An electron in a spherical shell with a metal core and a Robin wall: local-energy bounds

In effective atomic units, H = −½∇² − 1.5/(r² − 9) acts in the 3D continuum region 3 < r < 9, with ψ = 0 at r = 3 and ∂ψ/∂r = −½ψ at r = 9. The potential is the attraction to the electron's image in a grounded metal core. Bound E, the lowest level with ℓ = 1, from both sides. Levels are counted within that sector.

Bounds are rounded outwards (lower ones down, upper ones up). Gaps come from the printed numbers.

Put r = 3 + 6x and write the radial function as f(x)/r. On 0 < x < 1,
  Hf = [−(x + 5x² + 8x³ + 4x⁴)f″ − (3 + 4x + 4x²)f]/(72x + 360x² + 576x³ + 288x⁴).
The boundary conditions are f(0) = 0 and f′(1) = −(7/3)f(1). If f > 0 inside, E lies between the extremes of the local energy e = Hf/f (Barta). For e to stay finite, f needs f″(0) = −3f′(0).

For f = a₀ + a₁x + a₂x² + a₃x³ that means a₀ = 0, 3a₁ + 2a₂ = 0 and 7a₀ + 10a₁ + 13a₂ + 16a₃ = 0, so f = 32x − 48x² + 19x³ = x(32 − 48x + 19x²). Then e = (382 + 205x − 412x² − 532x³)/(2304 + 8064x + 2520x² − 11592x³ − 2880x⁴ + 5472x⁵), which is least at x = 1 and greatest at x = 0, so −0.092 ≤ E ≤ 191/1152.

Degree 4 allows:
  f = x(18 − 27x + 19x² − 7x³) = 18x − 27x² + 19x³ − 7x⁴,
  f′ = 18 − 54x + 57x² − 28x³,
  f″ = −54 + 114x − 84x²,
  (72x + 360x² + 576x³ + 288x⁴)·Hf = 165x² − 75x³ − 223x⁴ + 168x⁵ + 364x⁶,
  e = (165 − 75x − 223x² + 168x³ + 364x⁴)/(1296 + 4536x + 2016x² − 4032x³ + 648x⁴ + 1440x⁵ − 2016x⁶).
Expand both polynomials in x^j(1 − x)^(6 − j):
j | numerator | denominator | ratio
0 | 165 | 1296 | 0.127
1 | 915 | 12312 | 0.074
2 | 1877 | 44136 | 0.043
3 | 1826 | 75312 | 0.024
4 | 1255 | 65448 | 0.019
5 | 955 | 29160 | 0.033
6 | 399 | 3888 | 0.103
The denominators are positive, so f has no other zero and e is a weighted mean of the ratios. Rows 4 and 0, rounded outwards, prove 0.019 ≤ E ≤ 0.128.

Degree 8 does better:
  f = x(18 − 27x + 36x² − 65x³ + 85x⁴ − 71x⁵ + 34x⁶ − 7x⁷) = 18x − 27x² + 36x³ − 65x⁴ + 85x⁵ − 71x⁶ + 34x⁷ − 7x⁸,
  f′ = 18 − 54x + 108x² − 260x³ + 425x⁴ − 426x⁵ + 238x⁶ − 56x⁷,
  f″ = −54 + 216x − 780x² + 1700x³ − 2130x⁴ + 1428x⁵ − 392x⁶,
  (72x + 360x² + 576x³ + 288x⁴)·Hf = 63x² + 60x³ + 847x⁴ − 1133x⁵ − 1125x⁶ + 3334x⁷ − 775x⁸ − 2684x⁹ + 1596x¹⁰,
  e = (63 + 60x + 847x² − 1133x³ − 1125x⁴ + 3334x⁵ − 775x⁶ − 2684x⁷ + 1596x⁸)/(1296 + 4536x + 3240x² − 2088x³ − 4320x⁴ − 1584x⁵ + 7128x⁶ − 4680x⁷ − 3384x⁸ + 5760x⁹ − 2016x¹⁰).
Expand both polynomials in x^j(1 − x)^(10 − j):
j | numerator | denominator | ratio
0 | 63 | 1296 | 0.04861
1 | 690 | 17496 | 0.03944
2 | 4222 | 102384 | 0.04124
3 | 15363 | 342648 | 0.04484
4 | 32930 | 724968 | 0.04542
5 | 43659 | 1008216 | 0.04330
6 | 39445 | 931824 | 0.04233
7 | 25433 | 566496 | 0.04490
8 | 10277 | 213192 | 0.04821
9 | 1975 | 44712 | 0.04417
10 | 183 | 3888 | 0.04707
Rows 1 and 0, rounded outwards, prove 0.03943 ≤ E ≤ 0.04862. Subdivision sharpens that to 0.04258 ≤ E ≤ 0.04862, with e least near x = 0.14.

The next level in the sector is Δ ≈ 0.264 higher. Polynomials fitted to flatten e about a numerical solution's energy, checked exactly, give:
degree | lower | upper | gap/Δ | seconds
5 | 0.027 | 0.069 | 0.16 | 0.01
7 | 0.0419 | 0.0476 | 0.022 | 0.01
9 | 0.04427 | 0.04491 | 0.0024 | 0.01
11 | 0.044544 | 0.044609 | 2.5e-4 | 0.02
14 | 0.0445748 | 0.0445768 | 7.6e-6 | 0.03
17 | 0.044575740 | 0.044575794 | 2.0e-7 | 0.03

At E ≈ 0.04458 the eigenfunction's series begins x − 1.5x² + 2.05x³ − 4.40x⁴ + 9.03x⁵, and f/18 begins x − 1.5x² + 2x³ − 3.61x⁴ + 4.72x⁵. The printed f of degree 8 has ⟨r⟩ ≈ 6.499, against 6.490 for the eigenfunction (both uncertified). Its bounds are 0.023 Δ apart, while its mean energy is only 1.3e-5 Δ above E (from unrounded values).

Local-energy bounds on the lowest level at four values of ℓ:
ℓ | lower | upper
0 | 0.01658 | 0.01659
1 | 0.04457 | 0.04458
2 | 0.09713 | 0.09714
3 | 0.16914 | 0.16915
So E lies above the lowest level of ℓ = 0, and below every level of ℓ = 2 and 3.